Be₂⁷⁺ at a bond length of 1.5, lowest δg state: from a local energy fitted at a few configurations to a proof

An electron moves around two fixed nuclei on the z axis: A, of charge 4, at z = −0.75, and B, of charge 4, at z = 0.75. Its distances are a from A and b from B. E is the lowest level with angular momentum 2 about the z axis. In atomic units, without the constant Coulomb energy between A and B,
  H = −∇²/2 + V, with V = −4/a − 4/b.
A large variational calculation gives E ≈ −2.82216 (computed), and the continuum for this symmetry starts at 0. The task is to prove a lower bound without a basis set.

The configurations are |a − b| ≤ 1.5 ≤ a + b. Let c = (a² + b² − 2.25)/(2ab), the cosine of the angle between the directions to A and B. The lowest state is unique and has no nodes beyond those that its symmetry forces, so it is χ times a function of a and b that is symmetric in a and b, where χ = (x + iy)². As ∇²χ = 0, ∇²(χf) = χΔf, where Δf = ∇²f + 2∇χ·∇f/χ. Then
  |∇a|² = 1, |∇b|² = 1, ∇a·∇b = c, Δa = 6/a, Δb = 6/b.

The local energy of φ = χ exp(−S) is
  W = Hφ/φ = V + ΔS/2 − |∇S|²/2.
For any state ψ of this form, integration by parts gives ⟨ψ|H − W|ψ⟩ = ∫|∇ψ − ψ∇φ/φ|²/2 ≥ 0, so E ≥ inf W (Barta's inequality). Here S must be finite inside the region. It may have cusps, but no kink across a surface, which would add a delta function to W. It is easy to choose the coefficients that maximize the lowest W on a sample of configurations, but that proves nothing, since the optimum tends to push W down wherever it is not sampled. So minimize W numerically to find a counterexample, a simple configuration where W is lower, add it to the sample, and optimize again. The coefficients are rounded one at a time, optimizing the rest again. Rounding can lower W a little. The final bound is a round number just below inf W, and its gap to E comes from the printed numbers. Where W can diverge, the constraint is that its leading coefficient is not negative. Limits are for ε → 0⁺.

Take S = α(a + b) + β(a − b)⁶ + γ ln(a² + b²), for which
  W = (3α − 4)/a + 18β(a − b)⁵/a + (3α − 4)/b − 18β(a − b)⁵/b + 30β(a − b)⁴ − 30βc(a − b)⁴ + 14γ/(a² + b²) − 2γa²/(a² + b²)² − 2γb²/(a² + b²)² − 4γabc/(a² + b²)² − (α + 6β(a − b)⁵ + 2γa/(a² + b²))²/2 − (α − 6β(a − b)⁵ + 2γb/(a² + b²))²/2 − c(α + 6β(a − b)⁵ + 2γa/(a² + b²))(α − 6β(a − b)⁵ + 2γb/(a² + b²)).
The last two terms of S were picked by scanning about 12 simple ones, with constants sized from the variational wave function. That scan already optimized S over all configurations, and proved E ≥ −3.008 with
  S = 1.226(a + b) − 0.02(a − b)⁶ − 0.13 ln(a² + b²).
Here the coefficients are found again from a sample, and the known optimum's gap to E sets how finely to round, and when to stop.

Begin with a sample of typical configurations, drawn at random from the variational wave function and moved to the nearest points of a coarse grid:
  a = 1.5, b = 1 (on the side of B): W = −4α²/3 − 80αγ/39 − 3β²/128 − βγ/26 − 136γ²/169 + 5α + 17β/16 + 592γ/169 − 20/3
  a = 2.25, b = 1.25 (on the side of B): W ≈ −4.9778 + 3.7333α + 0.26667β + 1.612γ − (1.3333α + 0.7044γ)² − (2.8284β + 0.071155γ)²
  a = 1.35, b = 1.15 (on the side of B): W ≈ −6.441 + 4.831α + 0.03342β + 3.635γ − (1.135α + 0.9022γ)² − (0.00162β + 0.05365γ)²
  a = 1.75, b = 1.75 (in the midplane): W ≈ −4.5714 + 3.4286α + 1.7526γ − (1.2778α + 0.73014γ)²

Round 1. The best coefficients for the sample are about γ = −2.6, β = 0.084 and α = 2.974, and the lowest W in it is then −2.601. That is above the computed E, so W must be lower somewhere else.
A counterexample is a = 1.5 + ε, b = ε (at B), where
  εW → 3α − 2187β/16 − 4.
With these coefficients that is −6.6, so W → −∞. Add it to the sample.

Round 2. The best coefficients for the sample are about γ = −2.5, β = 0.034 and α = 2.9, and the lowest W in it is then −2.612. That is above the computed E, so W must be lower somewhere else.
A counterexample is a = 0.75, b = 0.75 (between A and B, in the midplane), where
  W = 8α + 112γ/9 − 32/3.
With these coefficients that is −18.6. Add it to the sample.

Round 3. The best coefficients for the sample are about γ = −0.18, β = −0.002 and α = 1.25, and the lowest W in it is then −2.973.
A counterexample is a = 1.6, b = 0.1 (on the axis, on the side of B), where
  W ≈ −42.5 + 31.875α − 1281.4β + 4.5724γ − (1.4142α + 0.93547γ)².
With these coefficients that is −3.474. Add it to the sample.

Round 4. The best coefficients for the sample are about γ = −0.18, β = −0.0026 and α = 1.25, and the lowest W in it is then −2.974.
A counterexample is a = 1.7, b = 0.3 (on the side of B), where
  W ≈ −15.6863 + 11.7647α − 232.982β + 3.86244γ − (1.30984α + 0.879089γ)² − (17.2064β + 0.250502γ)².
With these coefficients that is −3.266. Add it to the sample.

Round 5. The best coefficients for the sample are about γ = −0.19, β = −0.0037 and α = 1.26, and the lowest W in it is then −2.972.
A counterexample is a = 1/ε + 1.5, b = 1/ε (far away, on the axis, on the side of B), where
  W → −2α².
With these coefficients that is −3.175. Add it to the sample.

Round 6. The best coefficients for the sample are about γ = −0.16, β = −0.0051 and α = 1.22, and the lowest W in it is then −2.977.
A counterexample is a = 1.5, b = 0.3 (on the side of B), where
  W ≈ −16 + 12α − 63.452β + 5.0953γ − (1.0488α + 0.80678γ)² − (14.164β + 0.4865γ)².
With these coefficients that is −3.198. Add it to the sample.

Round 7. The best coefficients for the sample are about γ = −0.16, β = −0.011 and α = 1.21, and the lowest W in it is then −2.978.
A counterexample is a = 1.4, b = 0.4 (on the side of B), where
  W ≈ −12.857 + 9.6429α + 1.3393β + 5.7182γ − (0.94017α + 0.79826γ)² − (6.3387β + 0.49832γ)².
With these coefficients that is −3.161. Add it to the sample.

Round 8. The best coefficients for the sample are about γ = −0.14, β = −0.0075 and α = 1.22, and the lowest W in it is then −2.989.
A counterexample is a = 1.6, b = 0.5 (on the side of B), where
  W ≈ −10.5 + 7.875α − 11.31β + 4.1286γ − (1.1619α + 0.86832γ)² − (7.7906β + 0.3156γ)².
With these coefficients that is −3.076. Add it to the sample.

Round 9. The best coefficients for the sample are about γ = −0.14, β = −0.015 and α = 1.223, and the lowest W in it is then −2.992.
A counterexample is a = 1.6, b = 0.6 (on the side of B), where
  W ≈ −9.1667 + 6.875α + 0.78125β + 3.9524γ − (1.1614α + 0.87506γ)² − (4.8412β + 0.27633γ)².
With these coefficients that is −3.021. Add it to the sample.

Round 10. The best coefficients for the sample are about γ = −0.13, β = −0.012 and α = 1.224, and the lowest W in it is then −2.996.
A counterexample is a = 1.8, b = 0.7 (on the side of B), where
  W ≈ −7.9365 + 5.9524α − 7.1811β + 3.0044γ − (1.2599α + 0.84442γ)² − (6.2077β + 0.18945γ)².
With these coefficients that is −3.017. Add it to the sample.

Round 11. The best coefficients for the sample are about γ = −0.13, β = −0.015 and α = 1.224, and the lowest W in it is then −2.999.
No configuration is much lower now. With S = 1.224(a + b) − 0.015(a − b)⁶ − 0.13 ln(a² + b²), the inequality W ≥ −3.02, with its denominators cleared, was verified rigorously for all configurations by Bernstein subdivision. That proves E ≥ −3.02, which leaves a gap of 0.20 to the computed E. This bound is worse than the −3.008 that the scan had already proved. Without rounding, the lowest W in the sample could reach −2.998 (computed). So no coefficients can give more than about that, and the rest of the gap needs more terms.